Which parts of the repulsion open the window

Example 1: fluoramine with its N–F bond stretched to 2.45 Å, in 6-31G

Fluoramine (FH₂N, SMILES NF), with its N–F bond stretched from 1.40 to 2.45 Å. Its nuclei are fixed at these points, in Å:
N −1.184 0.189 0
F 1.252 −0.075 0
H3 −1.49 −0.323 −0.83
H4 −1.49 −0.323 0.83
We keep 14 electrons in 20 localized RHF/6-31G orbitals, and freeze 4 core electrons. Filled in Hartree–Fock: 1 = sp(N), 2 = σ(N–F), 3 = σ(N–H3), 4 = σ(N–H4), 5 = s(F), 6 = pz(F), 7 = p(F). Empty: 8 = σ*(N–F), 9 = σ*(N–H3), 10 = σ*(N–H4). Outer (empty, and beyond the valence shells): 11–14 = s, px, py, pz on N; 15–18 = s, px, py, pz on F; 19 = s on H3; 20 = s on H4.

H is the Hamiltonian in these orbitals, defined by its integrals rounded to doubles, and E₀ is its lowest singlet energy, in this finite basis and not the continuum. Energies are in millihartree, measured from the Hartree–Fock energy, rounded to −154.74031 hartree. Hartree–Fock means the solution that our iterations reach, which need not be the lowest. Bounds are proved, rounding errors included, and other numbers are only computed. The bounds are rounded outwards, and the windows between them come from the printed numbers. A solve can stop short of its optimum, usually by under 0.1 millihartree, so two solves of the same program can differ slightly.

A lower bound L comes from a semidefinite program that writes H − L as a sum of squares, plus terms that vanish at this electron number and spin. The P, Q and G conditions supply the squares O†O in which O is a sum of terms a_p a_q (P), of terms a†_p a†_q (Q), or of terms a†_p a_q and a constant (G). The T2′ condition supplies (C + u)†(C + u) + (C + v)(C + v)†, whose three-body parts cancel. Here C is a sum of cubic terms a†_p a_q a_r, and u and v are sums of single annihilators. The T1 condition supplies C†C + CC† with C a sum of terms a_p a_q a_r. For a singlet, T1 and T2′ each split by the spin of C, into a doublet and a quartet part. The quartet part of T2′ has no u or v, so it is plain T2. The dual program minimizes the energy over one- and two-electron density matrices that give the vanishing terms a zero mean and no allowed square a negative one. No real state need have these relaxed density matrices. A square's mean is a quadratic form in its coefficients, so each condition says that this form's matrix has no negative eigenvalue. To write it, we normal-order the terms with respect to Hartree–Fock, and count distinct products of spin-orbital operators as orthonormal.

In the tables of lower bounds, each row adds its own conditions to P, Q and G. T2′ there means its doublet part. Some rows restrict the index triples pqr of C, but not u and v. Occupied means filled in Hartree–Fock, and outer orbitals are the empty ones beyond the valence shells. Before the bound comes the lowest eigenvalue of the added matrix at the relaxed density matrices of P, Q and G (in the last row, of T1 and the T2 quartet at those of T2′), in thousandths. A negative eigenvalue is a violation, and any above −0.05 is shown as 0. Upper bounds come from selected-CI trial states of up to about a million determinants. For each state we try two or more choices of orbitals and starting point, suggested by a rough solve with the whole T2′ doublet, and keep the most promising. The number in brackets after each upper bound is the state's second-order perturbation correction, which estimates how far the bound is from the truth, unless the search has missed a lower state. Where a second-order correction has too many terms to sum, we estimate it from a random sample of them.

Write H as its Hartree–Fock energy plus F + V, where F is the Fock operator and V the repulsion, both normal-ordered with respect to Hartree–Fock. Without V the lower bound would be exact: the orbital energies have a gap of 341, and for any chemical potential μ in that gap, F − μ(N̂ − N) is a sum of squares, where N̂ counts the electrons and N is their number. To see what makes it inexact we now alter H, and let E₀ be the lowest singlet energy of each altered Hamiltonian.

First we raise the energy of every empty orbital in F by δ, which weakens the correlation. Let E₂ be the second-order (MP2) energy. From the second table on, the exponent is the power of E₂ that the window follows since the table before, wherever both windows exceed 0.02.

At δ = 3000, E₂ = −91.3 and E₀ ≤ −91.097 (0.00).
conditions | T2′ triples | lowest eigenvalue | E₀ ≥ | window
P, Q and G alone | 0 | – | −101.420 | 10.323
T2′ with at least two indices occupied | 2254 | −1.5 | −92.450 | 1.353
T2′ in full | 8000 | −1.9 | −91.133 | 0.036
T2′, T1 and the T2 quartet | – | 0 | −91.133 | 0.036

At δ = 600, E₂ = −193.4 and E₀ ≤ −196.367 (−0.04).
conditions | T2′ triples | lowest eigenvalue | E₀ ≥ | window | exponent
P, Q and G alone | 0 | – | −223.875 | 27.508 | 1.3
T2′ with at least two indices occupied | 2254 | −8.0 | −206.545 | 10.178 | 2.7
T2′ in full | 8000 | −10.8 | −196.793 | 0.426 | 3.3
T2′, T1 and the T2 quartet | – | 0 | −196.793 | 0.426 | 3.3

At δ = 300, E₂ = −229.5 and E₀ ≤ −239.014 (−0.08).
conditions | T2′ triples | lowest eigenvalue | E₀ ≥ | window | exponent
P, Q and G alone | 0 | – | −275.113 | 36.099 | 1.6
T2′ with at least two indices occupied | 2254 | −11.6 | −256.543 | 17.529 | 3.2
T2′ in full | 8000 | −17.2 | −239.804 | 0.790 | 3.6
T2′, T1 and the T2 quartet | – | 0 | −239.804 | 0.790 | 3.6

At δ = 0, E₂ = −293.4 and E₀ ≤ −352.273 (−0.26).
conditions | T2′ triples | lowest eigenvalue | E₀ ≥ | window | exponent
P, Q and G alone | 0 | – | −408.206 | 55.933 | 1.8
T2′ with at least two indices occupied | 2254 | −11.0 | −390.946 | 38.673 | 3.2
T2′ in full | 8000 | −26.8 | −356.898 | 4.625 | 7.2
T2′, T1 and the T2 quartet | – | −8.6 | −354.510 | 2.237 | 4.2

At δ = −70, E₂ = −319.2 and E₀ ≤ −437.142 (−0.54).
conditions | T2′ triples | lowest eigenvalue | E₀ ≥ | window | exponent
P, Q and G alone | 0 | – | −499.444 | 62.302 | 1.3
T2′ with at least two indices occupied | 2254 | −14.1 | −480.808 | 43.666 | 1.4
T2′ in full | 8000 | −34.6 | −443.315 | 6.173 | 3.4
T2′, T1 and the T2 quartet | – | −9.3 | −440.498 | 3.356 | 4.8

Now we go back to the true F and V, but keep only some classes of V's terms. The class (pq|rs) holds the terms that move one electron from q to p and another from s to r, and their adjoints, where f is a filled orbital and e an empty one.
- (fe|fe): double excitations.
- (fe|ef): exchange between a hole and a particle.
- (ff|ee): attraction between a hole and a particle.
- (ff|ff): scattering of two holes.
- (ee|ee): scattering of two particles.
- (ff|fe): a hole making a particle–hole pair.
- (ee|fe): a particle making a particle–hole pair.
We start from all of them. Each round tries removing each class but the double excitations, and keeps the removal that leaves the narrowest T2′ window. We never keep the attraction without both kinds of scattering, which balance it. Before each result we give the first-order change in energy, from the previous trial state. The count of electrons is for the new trial state.

Round 1.
removed | first-order change | electrons in empty orbitals | E₀ ≤ | with P, Q and G, ≥ | window | lowest T2′ eigenvalue | with T2′, ≥ | window
(fe|ef) | −235.4 | 1.576 | −791.31 (−1.2) | −950.53 | 159.22 | −129.2 | −802.66 | 11.35
(ff|ee) | 791.7 | 0.057 | −142.76 (−0.01) | −146.84 | 4.08 | −1.0 | −143.59 | 0.83
(ff|ff) and (ff|ee) | 568.8 | 0.084 | −165.25 (−0.01) | −175.21 | 9.96 | −2.3 | −166.21 | 0.96
(ee|ee) and (ff|ee) | 577.3 | 0.081 | −163.91 (−0.01) | −173.09 | 9.18 | −2.2 | −164.81 | 0.90
(ff|fe) | 83.4 | 2.262 | −409.74 (−0.36) | −534.71 | 124.97 | −84.0 | −430.18 | 20.44
(ee|fe) | 96.8 | 1.751 | −388.82 (−0.32) | −510.85 | 122.03 | −63.7 | −410.09 | 21.27
We remove (ff|ee).

Round 2.
removed | first-order change | electrons in empty orbitals | E₀ ≤ | with P, Q and G, ≥ | window | lowest T2′ eigenvalue | with T2′, ≥ | window
(fe|ef) | −36.0 | 0.123 | −196.47 (−0.02) | −204.39 | 7.92 | −1.3 | −199.04 | 2.57
(ff|ff) | −18.4 | 0.084 | −165.25 (−0.01) | −175.21 | 9.96 | −2.3 | −166.21 | 0.96
(ee|ee) | −17.6 | 0.081 | −163.91 (−0.01) | −173.09 | 9.18 | −2.2 | −164.81 | 0.90
(ff|fe) | 3.5 | 0.057 | −145.15 (−0.01) | −149.87 | 4.72 | −1.3 | −145.96 | 0.81
(ee|fe) | 3.4 | 0.057 | −145.31 (−0.01) | −150.05 | 4.74 | −1.1 | −146.11 | 0.80
We remove (ee|fe).

Round 3.
removed | first-order change | electrons in empty orbitals | E₀ ≤ | with P, Q and G, ≥ | window | lowest T2′ eigenvalue | with T2′, ≥ | window
(fe|ef) | −38.2 | 0.122 | −203.42 (−0.02) | −212.23 | 8.81 | −3.3 | −206.09 | 2.67
(ff|ff) | −19.1 | 0.083 | −168.55 (−0.01) | −180.33 | 11.78 | −2.5 | −169.43 | 0.88
(ee|ee) | −17.9 | 0.079 | −166.61 (−0.01) | −176.64 | 10.03 | −2.4 | −167.43 | 0.82
(ff|fe) | 11.9 | 0.051 | −139.71 (0.00) | −143.32 | 3.61 | −1.0 | −140.31 | 0.60
We remove (ff|fe).

Last, we sort V's terms by how local they are. Put each empty orbital with the filled orbital that it has the largest exchange integral with. That gives the domains {1, 11, 13}, {2, 8, 12, 16}, {3, 9, 14, 19}, {4, 10, 20}, {5, 15}, {6, 18} and {7, 17}, each with one pair of electrons. We keep all of F. The only terms that the last row lacks are those that transfer two electrons between domains.
terms kept | first-order change | electrons in empty orbitals | E₀ ≤ | with P, Q and G, ≥ | window | lowest T2′ eigenvalue | with T2′, ≥ | window
all four indices in one domain | – | 0.649 | −201.29 (0.00) | −201.99 | 0.70 | −6.1 | −201.35 | 0.06
also those that leave each electron in its own domain | −4.4 | 1.330 | −331.98 (−0.10) | −356.96 | 24.98 | −27.0 | −340.81 | 8.83
also those that swap electrons between two domains | 50.4 | 0.791 | −322.48 (−0.04) | −355.18 | 32.70 | −16.6 | −325.23 | 2.75
also those that transfer one electron in all | 3.4 | 0.798 | −341.64 (−0.17) | −385.93 | 44.29 | −21.1 | −344.82 | 3.18

Example 2: iminoborane with its B–H3 bond stretched to 2.35 Å, in 6-31G

The definitions and methods carry over from above, with every symbol now referring to this example.

Iminoborane (BH₂N, SMILES B=N), with its B–H3 bond stretched from 1.14 to 2.35 Å. Its nuclei are fixed at these points, in Å:
B 0 0 0.611
N 0 0 −0.629
H3 0 0 2.961
H4 0 0 −1.618
We keep 10 electrons in 20 localized RHF/6-31G orbitals, and freeze 4 core electrons. Filled in Hartree–Fock: 1 = σ(B–N), 2 = πx(B–N), 3 = πy(B–N), 4 = σ(B–H3), 5 = σ(N–H4). Empty: 6 = σ*(B–N), 7 = πx*(B–N), 8 = πy*(B–N), 9 = σ*(B–H3), 10 = σ*(N–H4). Outer (empty, and beyond the valence shells): 11–14 = s, px, py, pz on B; 15–18 = s, px, py, pz on N; 19 = s on H3; 20 = s on H4.

Energies are in millihartree, measured from the Hartree–Fock energy, rounded to −80.07975 hartree.

Write H as its Hartree–Fock energy plus F + V, where F is the Fock operator and V the repulsion, both normal-ordered with respect to Hartree–Fock. Without V the lower bound would be exact: the orbital energies have a gap of 399, and for any chemical potential μ in that gap, F − μ(N̂ − N) is a sum of squares, where N̂ counts the electrons and N is their number.

First we raise the energy of every empty orbital in F by δ, which weakens the correlation.

At δ = 3000, E₂ = −52.9 and E₀ ≤ −53.353 (0.00).
conditions | T2′ triples | lowest eigenvalue | E₀ ≥ | window
P, Q and G alone | 0 | – | −60.192 | 6.839
T2′ with p occupied | 2000 | −1.1 | −54.300 | 0.947
T2′ in full | 8000 | −1.3 | −53.370 | 0.017
T2′, T1 and the T2 quartet | – | 0 | −53.370 | 0.017

At δ = 800, E₂ = −110.2 and E₀ ≤ −114.432 (0.00).
conditions | T2′ triples | lowest eigenvalue | E₀ ≥ | window | exponent
P, Q and G alone | 0 | – | −131.182 | 16.750 | 1.2
T2′ with p occupied | 2000 | −5.9 | −119.891 | 5.459 | 2.4
T2′ in full | 8000 | −7.2 | −114.601 | 0.169 | –
T2′, T1 and the T2 quartet | – | 0 | −114.601 | 0.169 | –

At δ = 300, E₂ = −149.7 and E₀ ≤ −162.778 (−0.01).
conditions | T2′ triples | lowest eigenvalue | E₀ ≥ | window | exponent
P, Q and G alone | 0 | – | −188.660 | 25.882 | 1.4
T2′ with p occupied | 2000 | −13.8 | −175.061 | 12.283 | 2.6
T2′ in full | 8000 | −16.4 | −163.293 | 0.515 | 3.6
T2′, T1 and the T2 quartet | – | 0 | −163.293 | 0.515 | 3.6

At δ = 0, E₂ = −196.1 and E₀ ≤ −243.692 (−0.03).
conditions | T2′ triples | lowest eigenvalue | E₀ ≥ | window | exponent
P, Q and G alone | 0 | – | −284.829 | 41.137 | 1.7
T2′ with p occupied | 2000 | −30.0 | −270.276 | 26.584 | 2.9
T2′ in full | 8000 | −36.1 | −245.631 | 1.939 | 4.9
T2′, T1 and the T2 quartet | – | −0.1 | −245.631 | 1.939 | 4.9

At δ = −100, E₂ = −221.8 and E₀ ≤ −319.283 (−0.07).
conditions | T2′ triples | lowest eigenvalue | E₀ ≥ | window | exponent
P, Q and G alone | 0 | – | −371.922 | 52.639 | 2.0
T2′ with p occupied | 2000 | −26.5 | −357.120 | 37.837 | 2.9
T2′ in full | 8000 | −50.1 | −323.522 | 4.239 | 6.4
T2′, T1 and the T2 quartet | – | −1.4 | −323.324 | 4.041 | 6.0

Now we go back to the true F and V, but keep only some classes of V's terms.
We start from the double excitations alone. Each round tries adding each other class, and keeps the addition that leaves the narrowest T2′ window.

Round 1.
added | first-order change | electrons in empty orbitals | E₀ ≤ | with P, Q and G, ≥ | window | lowest T2′ eigenvalue | with T2′, ≥ | window
nothing, so (fe|fe) alone | – | 0.205 | −194.23 (0.00) | −221.55 | 27.32 | −18.7 | −194.32 | 0.09
(fe|ef) | 97.0 | 0.099 | −133.38 (0.00) | −151.07 | 17.69 | −10.8 | −133.53 | 0.15
(ff|ee), (ff|ff) and (ee|ee) | −106.0 | 1.642 | −494.81 (−0.01) | −618.27 | 123.46 | −175.6 | −503.85 | 9.04
(ff|ff) | 57.4 | 0.117 | −153.12 (0.00) | −161.92 | 8.80 | −2.9 | −154.46 | 1.34
(ee|ee) | 63.4 | 0.113 | −149.67 (0.00) | −157.73 | 8.06 | −2.0 | −150.93 | 1.26
(ff|fe) | 0.0 | 0.262 | −212.17 (−0.02) | −263.31 | 51.14 | −30.1 | −214.01 | 1.84
(ee|fe) | 0.0 | 0.278 | −218.92 (−0.02) | −275.09 | 56.17 | −31.2 | −221.22 | 2.30
We add (fe|ef).

Round 2.
added | first-order change | electrons in empty orbitals | E₀ ≤ | with P, Q and G, ≥ | window | lowest T2′ eigenvalue | with T2′, ≥ | window
(ff|ee), (ff|ff) and (ee|ee) | −48.5 | 0.427 | −227.78 (0.00) | −266.59 | 38.81 | −34.0 | −229.42 | 1.64
(ff|ff) | 26.8 | 0.065 | −112.20 (0.00) | −118.00 | 5.80 | −2.2 | −112.65 | 0.45
(ee|ee) | 30.4 | 0.062 | −109.94 (0.00) | −115.33 | 5.39 | −1.7 | −110.37 | 0.43
(ff|fe) | 0.0 | 0.110 | −138.47 (0.00) | −164.44 | 25.97 | −12.6 | −138.98 | 0.51
(ee|fe) | 0.0 | 0.114 | −140.96 (−0.01) | −167.67 | 26.71 | −13.8 | −141.51 | 0.55
We add (ee|ee).

Last, we sort V's terms by how local they are. Put each empty orbital with the filled orbital that it has the largest exchange integral with. That gives the domains {1, 6, 11}, {2, 7, 12, 16}, {3, 8, 13, 17}, {4, 9, 14, 19} and {5, 10, 15, 18, 20}, each with one pair of electrons.
terms kept | first-order change | electrons in empty orbitals | E₀ ≤ | with P, Q and G, ≥ | window | lowest T2′ eigenvalue | with T2′, ≥ | window
all four indices in one domain | – | 0.420 | −135.17 (0.00) | −135.46 | 0.29 | −2.9 | −135.20 | 0.03
also those that leave each electron in its own domain | 1.1 | 0.457 | −215.41 (0.00) | −222.41 | 7.00 | −14.7 | −215.73 | 0.32
also those that swap electrons between two domains | 11.1 | 0.516 | −220.94 (0.00) | −243.93 | 22.99 | −30.0 | −222.06 | 1.12
also those that transfer one electron in all | 4.5 | 0.516 | −236.21 (−0.01) | −267.13 | 30.92 | −27.4 | −237.68 | 1.47

Example 3: fluorosilane, in 6-31G

The definitions and methods carry over from above, with every symbol now referring to this example.

Fluorosilane (FH₃Si, SMILES F[SiH3]). Its nuclei are fixed at these points, in Å:
F 0 1.094 0
Si 0 −0.512 0
H3 0.702 −0.891 1.216
H4 0.702 −0.891 −1.216
H5 −1.404 −0.891 0
We keep 14 electrons in 22 localized RHF/6-31G orbitals, and freeze 12 core electrons. Filled in Hartree–Fock: 1 = sp(F), 2 = px(F), 3 = pz(F), 4 = σ(F–Si), 5 = σ(Si–H3), 6 = σ(Si–H4), 7 = σ(Si–H5). Empty: 8 = σ*(F–Si), 9 = σ*(Si–H3), 10 = σ*(Si–H4), 11 = σ*(Si–H5). Outer (empty, and beyond the valence shells): 12–15 = s, px, py, pz on F; 16–19 = s, px, py, pz on Si; 20 = s on H3; 21 = s on H4; 22 = s on H5.

Energies are in millihartree, measured from the Hartree–Fock energy, rounded to −390.05491 hartree.

We use the doublet part of T2′, in which C has spin ½ and is a sum of terms E_pq a_r, where E_pq = a†_p↑ a_q↑ + a†_p↓ a_q↓.

In the tables of lower bounds, each row adds its own conditions to P, Q and G. Before the bound comes the lowest eigenvalue of the added matrix at the relaxed density matrices of P, Q and G, in thousandths.

Write H as its Hartree–Fock energy plus F + V, where F is the Fock operator and V the repulsion, both normal-ordered with respect to Hartree–Fock. Without V the lower bound would be exact: the orbital energies have a gap of 613, and for any chemical potential μ in that gap, F − μ(N̂ − N) is a sum of squares, where N̂ counts the electrons and N is their number.

First we replace V by λV, to see how fast each window opens. Second order (MP2) gives E₀ ≈ −177.6 λ². From the second table on, the exponent is the power of λ that the window follows since the table before, wherever both windows exceed 0.02.

At λ = 0.2, second order gives −7.1, and E₀ ≤ −7.167 (0.00).
conditions | T2′ triples | lowest eigenvalue | E₀ ≥ | window
P, Q and G alone | 0 | – | −8.168 | 1.001
T2′ with at least one index occupied | 7273 | −0.7 | −7.182 | 0.015
T2′ in full | 10648 | −0.7 | −7.171 | 0.004

At λ = 0.5, second order gives −44.4, and E₀ ≤ −45.839 (−0.01).
conditions | T2′ triples | lowest eigenvalue | E₀ ≥ | window | exponent
P, Q and G alone | 0 | – | −53.003 | 7.164 | 2.1
T2′ with at least one index occupied | 7273 | −4.9 | −45.938 | 0.099 | –
T2′ in full | 10648 | −4.9 | −45.891 | 0.052 | –

At λ = 0.8, second order gives −113.7, and E₀ ≤ −121.418 (−0.12).
conditions | T2′ triples | lowest eigenvalue | E₀ ≥ | window | exponent
P, Q and G alone | 0 | – | −143.413 | 21.995 | 2.4
T2′ with at least one index occupied | 7273 | −15.5 | −122.186 | 0.768 | 4.4
T2′ in full | 10648 | −15.6 | −121.865 | 0.447 | 4.6

At λ = 1, second order gives −177.6, and E₀ ≤ −195.497 (−0.42).
conditions | T2′ triples | lowest eigenvalue | E₀ ≥ | window | exponent
P, Q and G alone | 0 | – | −235.223 | 39.726 | 2.6
T2′ with at least one index occupied | 7273 | −28.5 | −197.797 | 2.300 | 4.9
T2′ in full | 10648 | −28.7 | −196.897 | 1.400 | 5.1

At λ = 1.2, second order gives −255.7, and E₀ ≤ −292.126 (−1.2).
conditions | T2′ triples | lowest eigenvalue | E₀ ≥ | window | exponent
P, Q and G alone | 0 | – | −359.774 | 67.648 | 2.9
T2′ with at least one index occupied | 7273 | −48.9 | −298.374 | 6.248 | 5.5
T2′ in full | 10648 | −49.4 | −296.070 | 3.944 | 5.7

Now we go back to the true F and V, but keep only some classes of V's terms.
We start from all of them. Each round tries removing each class but the double excitations, and keeps the removal that leaves the narrowest T2′ window.

Round 1.
removed | first-order change | electrons in empty orbitals | E₀ ≤ | with P, Q and G, ≥ | window | lowest T2′ eigenvalue | with T2′, ≥ | window
(fe|ef) | −68.7 | 0.387 | −322.98 (−1.8) | −409.24 | 86.26 | −58.9 | −328.70 | 5.72
(ff|ee) | 199.1 | 0.036 | −101.43 (−0.03) | −104.02 | 2.59 | −0.9 | −101.87 | 0.44
(ff|ff) and (ff|ee) | 144.0 | 0.048 | −115.85 (−0.05) | −122.49 | 6.64 | −1.9 | −116.28 | 0.43
(ee|ee) and (ff|ee) | 150.4 | 0.046 | −113.96 (−0.05) | −120.12 | 6.16 | −1.9 | −114.41 | 0.45
(ff|fe) | 9.9 | 0.166 | −203.94 (−0.52) | −263.71 | 59.77 | −34.1 | −206.69 | 2.75
(ee|fe) | −0.9 | 0.181 | −210.11 (−0.60) | −279.56 | 69.45 | −38.1 | −213.99 | 3.88
We remove (ff|ff) and (ff|ee).

Round 2.
removed | first-order change | electrons in empty orbitals | E₀ ≤ | with P, Q and G, ≥ | window | lowest T2′ eigenvalue | with T2′, ≥ | window
(fe|ef) | −25.7 | 0.080 | −152.18 (−0.10) | −161.88 | 9.70 | −2.5 | −153.24 | 1.06
(ee|ee) | −14.7 | 0.067 | −133.34 (−0.11) | −155.05 | 21.71 | −10.4 | −133.66 | 0.32
(ff|fe) | 2.7 | 0.049 | −118.03 (−0.06) | −124.97 | 6.94 | −1.8 | −118.44 | 0.41
(ee|fe) | −0.5 | 0.052 | −119.67 (−0.06) | −127.65 | 7.98 | −2.0 | −120.12 | 0.45
We remove (ee|ee).

Last, we sort V's terms by how local they are. Put each empty orbital with the filled orbital that it has the largest exchange integral with. That gives the domains {1, 12, 14, 18}, {2, 13}, {3, 15}, {4, 8}, {5, 9, 16, 19, 20}, {6, 10, 21} and {7, 11, 17, 22}, each with one pair of electrons.
terms kept | first-order change | electrons in empty orbitals | E₀ ≤ | with P, Q and G, ≥ | window | lowest T2′ eigenvalue | with T2′, ≥ | window
all four indices in one domain | – | 0.076 | −74.06 (0.00) | −74.41 | 0.35 | −3.2 | −74.08 | 0.02
also those that leave each electron in its own domain | −0.2 | 0.103 | −133.96 (0.00) | −137.75 | 3.79 | −18.9 | −134.07 | 0.11
also those that swap electrons between two domains | 9.0 | 0.108 | −131.02 (0.00) | −141.10 | 10.08 | −15.9 | −131.18 | 0.16
also those that transfer one electron in all | 3.5 | 0.144 | −180.43 (−0.18) | −222.00 | 41.57 | −26.0 | −181.69 | 1.26